Temple and Schur bounds for Ni₃Cu₂ as a 5-site fragment of the triangular lattice

Sites 1, 4, 5 are Ni²⁺ (s = 1); sites 2, 3 are Cu²⁺ (s = 1/2). H = Σ J Sᵢ·Sⱼ over 5 bonds (model values, cm⁻¹):
J = 20 on 1–3, 2–3, 3–4
J = 8 on 1–4, 4–5
Bound E(S), the lowest energy of total spin S, and find the ground state's spin.

Bounds are rounded outwards (lower ones down, upper ones up), and the squared elements w and the terms of Schur's sum are rounded up. Errors and differences come from the printed numbers.

With S(…) summing spins, H is H₀ = 8 S₁·S₄ + 20 S(1,2,4)·S₃ plus V = 8 S₄·S₅. If S(1,4), S(1,2,4) and S(1,2,3,4) have spins a, b and c, H₀ has Kambe's levels ε = 4 a(a+1) − 10 b(b+1) + 10 c(c+1) − 23.5. Also 8 S₄·S₅ ≥ −8×1×(1 + 1) = −16.

By Weyl, a sector's nth level is at least its nth ε − 16; ρ is this bound for n = 2. Its first Kambe state has ⟨H⟩ = η ≥ E, where each bond of V adds J × projection factors × the dot product of the groups it joins. V's squared elements w to other states follow from 6j symbols, and only nonzero ones are listed. Temple gives E ≥ η − Σw/(ρ − η) if η < ρ. The Schur complement gives E ≥ L if L < ρ and Σ w/(ε − 16 − L) ≤ η − L.

S = 0, 4 multiplets: (a, b, c) = (1, 3/2, 1) at ε = −33, (2, 3/2, 1) at −17, (0, 1/2, 1) at −11, (1, 1/2, 1) at −3.
  η = −33 + 8×(5/12)×(−2) = −119/3, between −39.667 and −39.666, and ρ = −33.
  To (2, 3/2, 1) at −17: w = 8²×5/36 < 8.889
  To (0, 1/2, 1) at −11: w = 8²×4/9 < 28.45
  To (1, 1/2, 1) at −3: w = 8²×1/18 < 3.556
  Temple: E ≥ −39.667 − 40.895/6.666 ≥ −45.81.
  Schur: L = −42.58 works, as 8.889/9.58 + 28.45/15.58 + 3.556/23.58 ≤ 0.928 + 1.827 + 0.151 = 2.906 ≤ 2.913.

S = 1, 9 multiplets: (a, b, c) = (1, 3/2, 1) at ε = −33, (0, 1/2, 0) at −31, (2, 5/2, 2) at −27, (1, 1/2, 0) at −23, …
  η = −33 + 8×(5/12)×(−1) = −109/3, between −36.334 and −36.333, and ρ = −47.
  To (0, 1/2, 0) at −31: w = 8²×8/9 < 56.89
  To (2, 5/2, 2) at −27: w = 8²×3/8 = 24
  To (1, 1/2, 0) at −23: w = 8²×1/9 < 7.112
  To (2, 3/2, 1) at −17: w = 8²×5/144 < 2.223
  To (0, 1/2, 1) at −11: w = 8²×1/9 < 7.112
  To (1, 1/2, 1) at −3: w = 8²×1/72 < 0.8889
  To (1, 3/2, 2) at 7: w = 8²×5/144 < 2.223
  To (2, 3/2, 2) at 23: w = 8²×1/144 < 0.4445
  Temple fails, as η ≥ ρ.
  Schur: L = −51.85 works, as 56.89/4.85 + 24/8.85 + 7.112/12.85 + 2.223/18.85 + 7.112/24.85 + 0.8889/32.85 + 2.223/42.85 + 0.4445/58.85 ≤ 11.73 + 2.712 + 0.554 + 0.118 + 0.287 + 0.028 + 0.052 + 0.008 = 15.489 ≤ 15.516. Weyl's −49 is better.

S = 2, 8 multiplets: (a, b, c) = (1, 3/2, 1) at ε = −33, (2, 5/2, 2) at −27, (2, 3/2, 1) at −17, (0, 1/2, 1) at −11, …
  η = −33 + 8×(5/12) = −89/3, between −29.667 and −29.666, and ρ = −43.
  To (2, 5/2, 2) at −27: w = 8²×27/40 = 43.2
  To (2, 3/2, 1) at −17: w = 8²×5/144 < 2.223
  To (0, 1/2, 1) at −11: w = 8²×1/9 < 7.112
  To (1, 1/2, 1) at −3: w = 8²×1/72 < 0.8889
  To (1, 3/2, 2) at 7: w = 8²×1/16 = 4
  To (2, 3/2, 2) at 23: w = 8²×1/80 = 0.8
  Temple fails, as η ≥ ρ.
  Schur: L = −45.81 works, as 43.2/2.81 + 2.223/12.81 + 7.112/18.81 + 0.8889/26.81 + 4/36.81 + 0.8/52.81 ≤ 15.374 + 0.174 + 0.379 + 0.034 + 0.109 + 0.016 = 16.086 ≤ 16.143.

S = 3, 4 multiplets: (a, b, c) = (2, 5/2, 2) at ε = −27, (1, 3/2, 2) at 7, (2, 3/2, 2) at 23, (2, 5/2, 3) at 33.
  η = −27 + 8×(7/15)×2 = −293/15, between −19.5334 and −19.5333, and ρ = −9.
  To (1, 3/2, 2) at 7: w = 8²×1/30 < 2.1334
  To (2, 3/2, 2) at 23: w = 8²×1/150 < 0.42667
  To (2, 5/2, 3) at 33: w = 8²×4/45 < 5.6889
  Temple: E ≥ −19.5334 − 8.24897/10.5333 ≥ −20.32.
  Schur: L = −19.9 works, as 2.1334/10.9 + 0.42667/26.9 + 5.6889/36.9 ≤ 0.1958 + 0.0159 + 0.1542 = 0.3659 ≤ 0.3666.

Diagonalization certifies −41.3324 ≤ E(0) ≤ −41.3323. Errors from that upper end, relative to η − E ≈ −39.666 + 41.3323 = 1.6663, with Schur and Ritz keeping the lowest Kambe states exactly:
  Weyl: ≥ −49 (460%)
  Temple: ≥ −45.81 (269%)
  1 state: ≥ −42.58 (75%), ≤ −39.666 (100%)
  2 states: ≥ −42.25 (55%), ≤ −40.44 (54%)
  3 states: ≥ −41.3360 (0.22%), ≤ −41.3257 (0.40%)
Second-order perturbation theory, −39.666 − 8.889/16 − 28.45/22 − 3.556/30 ≈ −41.63, is too low by 18% of η − E.

For other spins Weyl gives E(4) ≥ 17 from (2, 5/2, 3). That leaves S = 0, 1 and 2 open. With every sector diagonalized, E(1) ≤ −44.965 and any other spin has E ≥ −41.3324, so 1 is lowest, by at least 3.6326 cm⁻¹.